Quantum bond vibrations in a C₁₉H₁₃⁺ skeleton with one four-membered ring, one six-membered ring, one seven-membered ring and one eight-membered ring

In a Su–Schrieffer–Heeger model without Coulomb terms, 18 π electrons in all, each of spin ½, move on 19 carbon atoms, bonded along 1–2–3–4–5–6–1, 3–12–11–10–9–8–7–4, 9–17–18–19–16–17, 10–13–14–15–16. The one-electron matrix h has −t on each of the 22 bonds, and each t is the coordinate of its own untruncated oscillator, with the potential (t − 1)²/κ and the quantum ω. In units of an unstrained bond's hopping, κ = 0.4 and ω = 0.2. Enclose the ground energy E, counted from the free oscillators' zero-point energy.

Bounds are rounded outwards (lower ones down, upper ones up), and both terms of a bond's energy are rounded so as to lower it. The tables' gaps come from the printed numbers.

At t = 1, det(x + h) = x(x² − 2)(x¹⁶ − 20x¹⁴ + 158x¹² − 630x¹⁰ − 2x⁹ + 1348x⁸ + 16x⁷ − 1526x⁶ − 34x⁵ + 844x⁴ + 20x³ − 191x² − 2x + 13). The occupied Hückel levels are −2.459, −2.241, −1.859, −1.603, −1.414, −1.296, −0.924, −0.524, −0.341, which before rounding give −25.321. A Lewis structure that doubles 2–3, 4–7, 5–6, 8–9, 10–13, 11–12, 14–15, 16–19, 17–18, at t = 1.4, gives E ≤ −9·2.4 = −21.6.

At any geometry the electrons' energy is at least −tr|X| − μ, with X = h − μ, and tr|X| ≤ tr(A + XA⁻¹X)/2 for every matrix A > 0. That is quadratic in the t's, so H lies above a set of softened harmonic oscillators. For μ = 0 and a diagonal A, each atom adds −A/2. A bond gains −ct², with c the mean of 1/A on its two atoms, and its ground energy is −c/(1 − κc) + (ω/2)(√(1 − κc) − 1).
A = 1.9, as in McClelland's bound, gives E ≥ −19·0.95 − 22(0.6667 + 0.0112) = −32.9638. Better, take A = 1.8 on the 13 atoms with two bonds and 2.2 on the six atoms with three bonds:
eight bonds of type 2–2: c = 5/9, 1 − κc = 7/9, energy −0.7143 − 0.0119
ten bonds of type 2–3: c = 50/99, 1 − κc = 79/99, energy −0.633 − 0.0107
four bonds of type 3–3: c = 5/11, 1 − κc = 9/11, energy −0.5556 − 0.0096
So E ≥ −(13·1.8 + 6·2.2)/2 − 8·0.7262 − 10·0.6437 − 4·0.5652 = −32.8074.

From above, relaxing the bonds to t = 1 + κp, with p the bond order, moves the levels to −2.98, −2.75, −2.26, −2.00, −1.77, −1.59, −1.18, −0.73, −0.52, at an elastic cost of 3.137. From the unrounded levels, that determinant gives E ≤ −28.418, and mixing in states with one phonon and one electron–hole pair gives E ≤ −28.517 (40 ms). The unrounded levels' HOMO–LUMO gap goes from 0.341 to 0.576. The tables give upper minus lower bound relative to the upper bound's gain over Hückel, here 3.196. The choice A = |X|, with μ at the Fermi level, makes the inequality exact at one geometry. At the relaxed one its diagonal is 1.67, 1.63, 1.93, 1.92, 1.63, 1.66, 1.58, 1.59, 1.89, 1.87, 1.59, 1.56, 1.59, 1.61, 1.62, 1.78, 1.74, 1.47, 1.46. The first two rows are worked above, and each later bound is a separate certificate with a full matrix A.
A | E ≥ | gap
a number | −32.9638 | 139%
by number of bonds | −32.8074 | 134%
|X| with every t ≈ 1.23 | no bound: the oscillators are unstable | undefined
|X| at the relaxed geometry | −28.928 | 13%
optimized (30 ms) | −28.892 | 12%

At the relaxed geometry the comparison potential touches the true one and is convex, so for classical nuclei that geometry is the global minimum (to 10⁻⁶ in energy). The optimized A leaves frequencies of 0.56 to 0.91 times ω. Against the determinant it loses 0.474, 5.9% of that in the potential's minimum and 94.1% in zero-point energy, while the phonon admixture gains 0.099. Uncertified:
bonds | Hückel p | relaxed t | mean t in the lower bound
1–2, 13–14 | 0.67 | 1.27 | 1.27
1–6 | 0.64 | 1.26 | 1.25
2–3 | 0.60 | 1.25 | 1.24
3–4 | 0.52 | 1.22 | 1.21
3–12 | 0.47 | 1.17 | 1.18
4–5 | 0.61 | 1.25 | 1.24
4–7 | 0.45 | 1.16 | 1.17
5–6 | 0.67 | 1.26 | 1.27
7–8 | 0.79 | 1.34 | 1.31
8–9 | 0.46 | 1.16 | 1.17
9–10 | 0.43 | 1.18 | 1.18
9–17 | 0.67 | 1.27 | 1.26
10–11 | 0.51 | 1.19 | 1.19
10–13 | 0.59 | 1.24 | 1.23
11–12 | 0.74 | 1.32 | 1.30
14–15 | 0.59 | 1.23 | 1.23
15–16 | 0.68 | 1.28 | 1.27
16–17 | 0.42 | 1.18 | 1.16
16–19 | 0.36 | 1.11 | 1.13
17–18 | 0.35 | 1.11 | 1.13
18–19 | 0.77 | 1.34 | 1.31

one change | range of relaxed t | E ≥, relaxed A | E ≥, optimized A | E ≤ | gap
ω = 0.03 | as above | −28.495 | −28.494 | −28.435 | 1.9%
ω = 0.3 | as above | −29.182 | −29.109 | −28.558 | 17%
ω = 0.5 | as above | −29.691 | −29.520 | −28.629 | 27%
ω = 1 | as above | −30.963 | −30.453 | −28.766 | 49%
κ = 0.1 | 1.03 to 1.08 | −26.237 | −26.232 | −26.118 | 14%
κ = 0.2 | 1.06 to 1.16 | −27.142 | −27.127 | −26.916 | 13%
κ = 0.3 | 1.09 to 1.25 | −28.038 | −28.013 | −27.715 | 12%
κ = 1.2 | 1.20 to 2.13 | unstable | −35.842 | −35.012 | 8.6%
κ = 1.5 | 1.21 to 2.43 | unstable | −38.447 | −37.481 | 7.9%